The order of the low levels of BeH₆⁸⁺ (line, R = 1.5 bohr)

Two electrons move in the continuum around fixed nuclei: H(1), H(2), H(3), Be, H(4), H(5) and H(6) lie on a line in that order, with spacing R, where R = 1.5. In atomic units Ĥ = h₁ + h₂ + 1/r₁₂, with h = −∇²/2 − 1/r_H(1) − 1/r_H(2) − 1/r_H(3) − 4/r_Be − 1/r_H(4) − 1/r_H(5) − 1/r_H(6). Energies omit the nuclear repulsion, 4·1/1.5 + 2·4/1.5 + 3·1/3 + 2·4/3 + 2·1/4.5 + 2·4/4.5 + 3·1/6 + 2·1/7.5 + 1/9 ≈ 14.767. The point group is D∞h, of whose rotations about the z axis only multiples of 45° are used to sort the states. Levels are numbered 1¹Σg⁺, 2¹Σg⁺, … in each sector. How much of their order can be proved?

Bounds are rounded outwards (lower ones down, upper ones up). Gaps come from the printed numbers.

The states of h below −1.84 are counted by the eigenvalues above 1 of its Birman–Schwinger kernel. Expanding that in 3542 Sturmians, with a bound on the rest, shows that eigenvalue number 33 is at most 0.996, so there are only 32: 7×σg + 5×σu + 4×πu + 2×πg + 2×δg + δu + φu. Gaussian orbitals |i⟩ approximate those, and 3×σu + πg + 4×σg + 2×πu + δg more allow for correlation. Bounds on their residuals prove h ≥ Σ eᵢ|i⟩⟨i| − 1.84(1 − P), where P projects on all 47. These are the main ones used below, with their radius about the centre of charge, their mean inverse distance from each kind of centre (which shows where they sit) and their e:

orbital | √⟨r²⟩ | ⟨1/r_H(1)⟩ | ⟨1/r_H(2)⟩ | ⟨1/r_H(3)⟩ | ⟨1/r_Be⟩ | e
1σg | 0.432 | 0.22 | 0.33 | 0.67 | 4.01 | −10.480
1σu | 1.40 | 0.24 | 0.39 | 0.89 | 0.94 | −4.849
2σg | 1.61 | 0.24 | 0.40 | 0.84 | 0.96 | −4.592
1πu | 1.24 | 0.22 | 0.33 | 0.59 | 1.08 | −4.238
3σg | 2.5 | 0.31 | 0.58 | 0.55 | 0.65 | −3.587
2σu | 2.8 | 0.35 | 0.68 | 0.53 | 0.52 | −3.552
4σg | 2.9 | 0.36 | 0.48 | 0.58 | 0.49 | −3.085
1πg | 2.1 | 0.24 | 0.36 | 0.56 | 0.57 | −3.040

Without repulsion a configuration has its bare energy, the sum of its e. A state with an electron outside P is only known to lie above −10.480 − 1.84 = −12.320, a ceiling on every bound from these orbitals. Bazley's projection restores part of the repulsion: by Cauchy–Schwarz, 1/r₁₂ is at least the operator that is (Q r₁₂ Q)⁻¹ on a set Q of configurations and 0 elsewhere, so that replacement lowers every level. Here Q holds all 2209 products, and the true Ĥ in the same space gives upper bounds (120 s). Each gap is relative to the level's distance below the one-electron ion at −10.445.

level | leading configuration (uncertified) | its bare energy | lower | upper | gap
1¹Σg⁺ | (1σg)² 98% | −10.480 − 10.480 = −20.960 | −18.823 | −18.534 | 3.6%
1³Σu⁺ | 1σg 1σu 96% | −10.480 − 4.849 = −15.329 | −14.532 | −14.488 | 1.1%
1¹Σu⁺ | 1σg 1σu 93% | −10.480 − 4.849 = −15.329 | −14.481 | −14.427 | 1.4%
1³Σg⁺ | 1σg 2σg 96% | −10.480 − 4.592 = −15.072 | −14.377 | −14.330 | 1.2%
2¹Σg⁺ | 1σg 2σg 90% | −10.480 − 4.592 = −15.072 | −14.304 | −14.229 | 2.0%
1³Πu | 1σg 1πu 96% | −10.480 − 4.238 = −14.718 | −13.828 | −13.779 | 1.5%
1¹Πu | 1σg 1πu 93% | −10.480 − 4.238 = −14.718 | −13.750 | −13.684 | 2.0%
2³Σu⁺ | 1σg 2σu 91% | −10.480 − 3.552 = −14.032 | −13.577 | −13.534 | 1.4%
2³Σg⁺ | 1σg 3σg 88% | −10.480 − 3.587 = −14.067 | −13.573 | −13.527 | 1.5%
2¹Σu⁺ | 1σg 2σu 86% | −10.480 − 3.552 = −14.032 | −13.553 | −13.504 | 1.6%
3¹Σg⁺ | 1σg 3σg 77% | −10.480 − 3.587 = −14.067 | −13.529 | −13.457 | 2.4%
3³Σg⁺ | 1σg 4σg 88% | −10.480 − 3.085 = −13.565 | −13.077 | −13.033 | 1.7%
4¹Σg⁺ | 1σg 4σg 85% | −10.480 − 3.085 = −13.565 | −13.068 | −13.019 | 1.9%
1³Πg | 1σg 1πg 96% | −10.480 − 3.040 = −13.520 | −12.998 | −12.954 | 1.8%
1¹Πg | 1σg 1πg 96% | −10.480 − 3.040 = −13.520 | −12.997 | −12.952 | 1.8%

The same calculation puts every other level at −12.804 or above, so exactly 6·1 + 2·2 + 5·3 + 2·6 = 37 states lie lower, counting each level's spin and spatial degeneracy. The proved order is 1¹Σg⁺ < 1³Σu⁺ < 1¹Σu⁺ < 1³Σg⁺ < 2¹Σg⁺ < 1³Πu < 1¹Πu < {2³Σu⁺, 2³Σg⁺, 2¹Σu⁺, 3¹Σg⁺} < {3³Σg⁺, 4¹Σg⁺} < {1³Πg, 1¹Πg}, with chains of overlapping enclosures in braces. Within braces, 2³Σu⁺ lies below 3¹Σg⁺. Repulsion puts 2³Σu⁺ below 3¹Σg⁺, although 1σg 2σu starts 0.035 above 1σg 3σg.

Separate Temple–Lehmann bounds with correlated Gaussians narrow 1¹Σg⁺ to [−18.54798428, −18.54797748], 1³Σu⁺ to [−14.49041, −14.48940], 1¹Σu⁺ to [−14.43080, −14.42969], 2¹Σg⁺ to [−14.2377, −14.2363], 3¹Σg⁺ to [−13.4698, −13.4663] and 4¹Σg⁺ to [−13.0311, −13.0221]. That sharpens the order to 1¹Σg⁺ < 1³Σu⁺ < 1¹Σu⁺ < 1³Σg⁺ < 2¹Σg⁺ < 1³Πu < 1¹Πu < {2³Σu⁺, 2³Σg⁺, 2¹Σu⁺} < 3¹Σg⁺ < 3³Σg⁺ < 4¹Σg⁺ < {1³Πg, 1¹Πg}.

Where one configuration makes up at least half of both a triplet and a singlet of the same symmetry, the best of these enclosures test Hund's rule. The means are those of the pure configuration in each spin:

configuration | levels | ⟨r₁₂⟩ | ⟨1/r₁₂⟩ | singlet − triplet | lower level
1σg 1σu | 1³Σu⁺, 1¹Σu⁺ | 1.38, 1.32 | 0.863, 0.978 | [0.05860, 0.06072] | triplet
1σg 2σg | 1³Σg⁺, 2¹Σg⁺ | 1.56, 1.54 | 0.744, 0.896 | [0.0923, 0.1407] | triplet
1σg 1πu | 1³Πu, 1¹Πu | 1.25, 1.17 | 0.962, 1.12 | [0.029, 0.144] | triplet
1σg 2σu | 2³Σu⁺, 2¹Σu⁺ | 2.67, 2.65 | 0.489, 0.537 | [−0.019, 0.073] | undecided
1σg 3σg | 2³Σg⁺, 3¹Σg⁺ | 2.33, 2.32 | 0.542, 0.615 | [0.0572, 0.1067] | triplet
1σg 4σg | 3³Σg⁺, 4¹Σg⁺ | 2.65, 2.65 | 0.488, 0.495 | [0.0019, 0.0549] | triplet
1σg 1πg | 1³Πg, 1¹Πg | 2.04, 2.04 | 0.564, 0.569 | [−0.043, 0.046] | undecided